Three strictly correlated electrons in a dot of 14 squares

In the continuous plane, the density ρ is constant on unit squares, listed with their lowest corners: A (1,0) 0.1, B (2,0) 0.2, C (0,1) 0.25, D (1,1) 0.25, E (2,1) 0.1, F (0,2) 0.3, G (1,2) 0.3, H (2,2) 0.2, J (3,2) 0.25, K (0,3) 0.3, L (1,3) 0.1, M (2,3) 0.3, P (0,4) 0.25, Q (1,4) 0.1. Pairs at distance d repel with w = 1/√(d² + 1). V is the least mean repulsion of any plan, a joint distribution of the 3 positions with density ρ.

Bounds on V are rounded outwards (lower ones down, upper ones up), and the constant κ is rounded up. Gaps come from the printed numbers.

With ∫rρ = (4.7, 7.7) and ∫r²ρ = 34.4000, the mean d² of a pair is at most (34.4000 − 81.38/3) ≈ 7.2733, which would need a fixed centre of mass. As w is falling and convex in d², V ≥ 1.042.

A plan on cell centres becomes a continuous one, with the same distances, when all particles slide together across their cells. This one gives V ≤ 1.181:
probability | cells | d² | repulsion, rounded
0.1 | AGQ | 4, 16, 4 | 0.447 + 0.243 + 0.447 = 1.137
0.1 | BFM | 8, 9, 5 | 0.333 + 0.316 + 0.408 = 1.057
0.1 | BGP | 5, 20, 5 | 0.408 + 0.218 + 0.408 = 1.034
0.05 | CHK | 5, 4, 5 | 0.408 + 0.447 + 0.408 = 1.263
0.15 | CHP | 5, 9, 8 | 0.408 + 0.316 + 0.333 = 1.057
0.05 | CJL | 10, 5, 5 | 0.302 + 0.408 + 0.408 = 1.118
0.1 | DFM | 2, 5, 5 | 0.577 + 0.408 + 0.408 = 1.393
0.1 | DJK | 5, 5, 10 | 0.408 + 0.408 + 0.302 = 1.118
0.05 | DKM | 5, 5, 4 | 0.408 + 0.408 + 0.447 = 1.263
0.05 | EFL | 5, 5, 2 | 0.408 + 0.408 + 0.577 = 1.393
0.05 | EFM | 5, 4, 5 | 0.408 + 0.447 + 0.408 = 1.263
0.1 | GJK | 4, 2, 10 | 0.447 + 0.577 + 0.302 = 1.326

For a lower bound, take any plan and round each coordinate up or down at random, independently and without bias, to a mesh of spacing h. That adds a variance of h²/6 on average, so if w″ ≤ κ the repulsion rises by at most κh²/6 for each pair and axis, or κh² in all. Here w″ peaks at d² = 1.5, and κ = 0.203 suffices. Whatever the plan, each cell's weight goes equally to its corners, giving node occupations m. So for any potential u on the nodes, the rounded plan costs at least the mesh bound, Σmu + min(repulsion − Σu), minimized over all their configurations. For h = 1, with an optimal u rounded:
y = 0, x = 1, 2, 3: m = 0.025, 0.075, 0.05; u = 0.033, 0.053, 0
y = 1, x = 0, 1, 2, 3: m = 0.0625, 0.15, 0.1625, 0.075; u = 0.116, 0.23, 0.235, 0.145
y = 2, x = 0, 1, 2, 3, 4: m = 0.1375, 0.275, 0.2125, 0.1375, 0.0625; u = 0.242, 0.412, 0.436, 0.25, 0.053
y = 3, x = 0, 1, 2, 3, 4: m = 0.15, 0.25, 0.225, 0.1875, 0.0625; u = 0.273, 0.474, 0.43, 0.249, 0.051
y = 4, x = 0, 1, 2, 3: m = 0.1375, 0.1875, 0.125, 0.075; u = 0.183, 0.291, 0.275, 0.134
y = 5, x = 0, 1, 2: m = 0.0625, 0.0875, 0.025; u = 0.042, 0.094, 0.074
Rounded down, Σmu is 0.8154 and the minimum is 0.2740, with particles at (1, 2), (3, 3) and (0, 4).

Finer meshes, with upper bounds from sliding plans across cells of side h (the best of which stands for V in gap/V), give
h | nodes | mesh bound | κh², rounded up | V ≥ | V ≤ | gap/V | time
1 | 24 | 1.089 | 0.203 | 0.886 | 1.181 | 26% | 0.03 s
1/2 | 75 | 1.119 | 0.051 | 1.068 | 1.142 | 6.5% | 0.08 s
1/3 | 154 | 1.124 | 0.023 | 1.101 | 1.135 | 3.0% | 0.4 s
1/4 | 261 | 1.1268 | 0.0127 | 1.1141 | 1.1322 | 1.6% | 2 s
1/6 | 559 | 1.1282 | 0.0057 | 1.1225 | 1.1307 | 0.73% | 19 s

Averages over the finest plan (uncertified):
one electron in | the others' centre | nearest neighbour
A, around (1.5, 0.5) | (1.5, 3.1) | 2.4
B, around (2.5, 0.5) | (1.2, 3.2) | 2.5
C, around (0.5, 1.5) | (1.9, 3.1) | 2.1
D, around (1.5, 1.5) | (1.6, 3.3) | 2.1
E, around (2.5, 1.5) | (1.0, 3.2) | 2.2
F, around (0.5, 2.5) | (2.2, 2.4) | 2.0
G, around (1.5, 2.5) | (1.6, 2.7) | 2.0
H, around (2.5, 2.5) | (0.8, 2.9) | 2.0
J, around (3.5, 2.5) | (0.9, 2.6) | 2.3
K, around (0.5, 3.5) | (2.2, 2.1) | 2.1
L, around (1.5, 3.5) | (1.7, 1.8) | 2.1
M, around (2.5, 3.5) | (1.2, 1.9) | 2.1
P, around (0.5, 4.5) | (1.9, 2.0) | 2.4
Q, around (1.5, 4.5) | (1.3, 1.9) | 2.4